Young-diagram inequalities for the SU(4) comb on a J₁–J₂ backbone

For each n ∈ ℤ, the sites aₙ and bₙ have four states (colours), P swaps two sites, and

H = Σₙ [P(aₙ, aₙ₊₁) + P(aₙ, bₙ) + P(aₙ, aₙ₊₂)].

Bound the ground-state energy per cell, e, in exact rationals.

Bounds are rounded outwards (lower ones down, upper ones up), but values after ≈ are rounded to the nearest. The gap and percentages come from the printed bounds.

Averaged over n, let x = ⟨P(aₙ, aₙ₊₁)⟩, y = ⟨P(aₙ, bₙ)⟩ and z = ⟨P(aₙ, aₙ₊₂)⟩, so that e = x + y + z. A block here is two groups of sites, with one coupling inside each and one between them. The sum P(A) of all swaps in a group equals Σ(column − row) over the boxes of its Young diagram, which has at most four rows and is written by row lengths. The swaps across are P(A; B) = P(A ∪ B) − P(A) − P(B), and α⊗β → γ gives the diagrams of A, B and A ∪ B. A block's lowest level is a linear inequality on the means, and a linear program combines these.

Single bonds give x ≥ −1, y ≥ −1 and z ≥ −1, so e ≥ −1 − 1 − 1 = −3. Such blocks of three or four gain nothing in x, y and z alone.

Blocks of five sites:
- P(a₁, b₂, a₃, a₄; a₂) is least for [211]⊗[1] → [2111], at −5 + 2 = −3, so 2x + y + z ≥ −3 (the last optimum had −4).
- P(a₁, a₂, b₃, a₅; a₃) is least for [211]⊗[1] → [2111], at −5 + 2 = −3, so x + y + 2z ≥ −3 (was −4).
Then e = (1/3)(2x + y + z) + (1/3)(x + y + 2z) + (1/3)y ≥ −1 − 1 − 1/3 = −7/3 ≈ −2.3333. An optimal point is x = −2/3, y = −1, z = −2/3.

Blocks of six sites:
- P(a₁, a₂, b₃, a₄, a₅; a₃) is least for [221]⊗[1] → [2211], at −5 + 2 = −3, tied with [311]⊗[1] → [3111], so 2x + y + 2z ≥ −3 (was −11/3).
Then e = (1/2)(2x + y + 2z) + (1/2)y ≥ −3/2 − 1/2 = −2. An optimal point is x = −4/5, y = −1, z = −1/5.

All two-group blocks of up to six among nine consecutive sites (ordered a₁, b₁, a₂, …), with 13 unknowns, stay at −2.

From above, take products of antisymmetrized blocks. A swap is −1 inside one, and between blocks its mean is the chance of equal colours. Periods of 1, 2, 3 and 4 cells were searched.
- Single sites, repeated every three cells: give colour 1 to a₁, b₂, b₃, colour 2 to b₁, a₂ and colour 3 to a₃. Then x = 0, y = 0 and z = 0, so e ≤ 0.
- Pairs, repeated every four cells: antisymmetrize a₁b₁ in colours {1, 2}, a₂b₂ in colours {3, 4}, a₃b₃ in colours {3, 4} and a₄b₄ in colours {1, 2}. Then x = (2×0 + 2×1/2)/4 = 1/4, y = −1 and z = 0, so e ≤ −3/4 = −0.75.
- Up to four sites, repeated every two cells: antisymmetrize a₁b₁a₂b₂ in a singlet. Then x = (−1 + 1/4)/2 = −3/8, y = −1 and z = 1/4, so e ≤ −9/8 = −1.125.

Numerically, weighted clusters of 8 sites certify e ≥ −2.058 (4 s), and a matrix-product state of bond dimension 32 certifies e ≤ −1.412 (7 s). The gap between the rational bounds −2 and −9/8 is 0.875, about 40% of the best upper bound's depth below the infinite-temperature energy of 0.75.

The matrix-product state has x = −0.531, y = −0.667 and z = −0.215 (uncertified).

With coupling J on the z bonds, e = x + y + Jz. Other blocks then matter too:
- 2P(a₁, a₃; a₂) − P(a₁, a₃) is least for [11]⊗[1] → [111], at 2(−3 + 1) − (−1) = −3, tied with [2]⊗[1] → [21], so 4x − z ≥ −3.

J | optimal x, y, z | e ≥
0 to 1 | −4/5, −1, −1/5 | −9/5 − (1/5)J
1 to 4 | 0, −1, −1 | −1 − J